Building the Kantorovich potential of five electrons on 9 sites of a face-centred cubic lattice

A finite lattice model has five electrons, at most one per site. With coordinates in units of 1/√2, the sites are A (0,0,0), B (1,1,0), C (2,2,0), D (3,3,0), E (1,0,1), F (2,1,1), G (3,2,1), H (2,0,2), J (1,1,2). The Coulomb pair energy 120/r is rounded to w = 120, 85, 69, 60, 49, 45, 40 at squared distances r² = 1, 2, 3, 4, 6, 7, 9. The mean occupations are ρ = A 0.4, B 0.4, C 0.6, D 0.6, E 0.6, F 0.6, G 0.8, H 0.6, J 0.4. A plan is a mixture of configurations (lists of occupied sites) with these means, and V is the least mean repulsion of any plan. No quantum state with these occupations has less.

The pair energies are
    B   C   D   E   F   G   H   J
A 120  60  40 120  69  45  60  69
B     120  60 120 120  69  69  85
C         120  69 120 120  60  69
D              45  69 120  45  49
E                 120  60 120 120
F                     120 120 120
G                          69  69
H                             120

Given any potential u on the sites, call a configuration's repulsion minus its sum of u its net energy. If c is the lowest of the 126 net energies, averaging gives V ≥ c + Σ u_i ρ_i. Start from the Hartree potential Σ_{j≠i} w_ij ρ_j, rounded: u = A 321, B 431, C 417, D 323, E 404, F 477, G 367, H 362, J 404. The lowest is ACDFJ, with c = 785 − 321 − 417 − 323 − 477 − 404 = −1157, so V ≥ −1157 + 1945.8 = 788.8.

If every lowest configuration has at most k electrons in a set S, but ρ(S) > k, raising u on S by δ gains δ(ρ(S) − k), until a fuller configuration ties. Each step scans many sets for an S with a large gain. It lists the configurations that are lowest, then one that ties with them soonest and its present net energy. A site written twice counts double, and is raised by 2δ.
1. S = EFG has ρ = 2 but gets 1 from ACDFJ. BDEGJ has 2 there, at 797 − 431 − 323 − 404 − 367 − 404 = −1132, so δ = 25. Now u = (321, 431, 417, 323, 429, 502, 392, 362, 404), c = −1182, V ≥ 813.8.
2. S = CDGH has ρ = 2.6 but gets 2 from ACDFJ, BDEGJ. ACDFH has 3 there, at 763 − 321 − 417 − 323 − 502 − 362 = −1162, so δ = 20. Now u = (321, 431, 437, 343, 429, 502, 412, 382, 404), c = −1222, V ≥ 825.8.
3. S = CEFG has ρ = 2.6 but gets 2 from ACDFH, ACDFJ, BDEGJ. ACFGJ has 3 there, at 861 − 321 − 437 − 502 − 412 − 404 = −1215, so δ = 7. Now u = (321, 431, 444, 343, 436, 509, 419, 382, 404), c = −1236, V ≥ 830.
4. S = EF has ρ = 1.2 but gets 1 from ACDFH, ACDFJ, ACFGJ, BCEGH, BDEGJ. BDEFG has 2 there, at 903 − 431 − 343 − 436 − 509 − 419 = −1235, so δ = 1. Now u = (321, 431, 444, 343, 437, 510, 419, 382, 404), c = −1237, V ≥ 830.2.
5. S = DFGGHHJ has ρ = 4.4 but gets at most 4 from ACDFH, ACDFJ, ACFGJ, BCEGH, BDEFG, BDEGJ, CDEFJ. BDEGH has 5 there, at 777 − 431 − 343 − 437 − 419 − 382 = −1235, so δ = 2. Now u = (321, 431, 444, 345, 437, 512, 423, 386, 406), c = −1245, V ≥ 831.
6. S = EFHJ has ρ = 2.2 but gets 2 from ACDFH, ACFGJ, BCEGH, BDEFG, BDEGH, BDEGJ. CDEFJ has 3 there, at 901 − 444 − 345 − 437 − 512 − 406 = −1243, so δ = 2. Now u = (321, 431, 444, 345, 439, 514, 423, 388, 408), c = −1249, V ≥ 831.4.
7. S = EFFGHHJ has ρ = 4.2 but gets at most 4 from ACDFH, ACFGJ, BCEGH, BDEFG, BDEGH, BDEGJ, CDEFJ. ACFGH has 5 there, at 843 − 321 − 444 − 514 − 423 − 388 = −1247, so δ = 2. Now u = (321, 431, 444, 345, 441, 518, 425, 392, 410), c = −1257, V ≥ 831.8.

The lowest configurations can now be mixed into ρ, and such a plan attains the bound:
probability | configuration | repulsion | sum of u
0.4 | BDEGH | 60 + 120 + 69 + 69 + 45 + 120 + 45 + 60 + 120 + 69 = 777 | 2034
0.2 | ACFGH | 60 + 69 + 45 + 60 + 120 + 120 + 60 + 120 + 120 + 69 = 843 | 2100
0.2 | ACFGJ | 60 + 69 + 45 + 69 + 120 + 120 + 69 + 120 + 120 + 69 = 861 | 2118
0.2 | CDEFJ | 120 + 69 + 120 + 69 + 45 + 69 + 49 + 120 + 120 + 120 = 901 | 2158
Hence V = 0.4·777 + 0.2·843 + 0.2·861 + 0.2·901 = 831.8, which is 140.84 below the mean field, Σ_{i<j} w_ij ρ_i ρ_j = 972.64. Relative to that 140.84, the gap was 31% initially, 4.3% after step 2, 1.1% after step 4 and 0.28% after step 6.

A state with this density exceeds V by its mean net energy above c. The next configurations are BDEGJ (2 above), ACDFJ (4 above), BCGHJ (5 above), CDEFH (5 above), ACGHJ (6 above) and CEFGJ (6 above). So any state with this density, quantum or classical, whose repulsion is at most 832 has at least 90% of its probability on the seven lowest ones.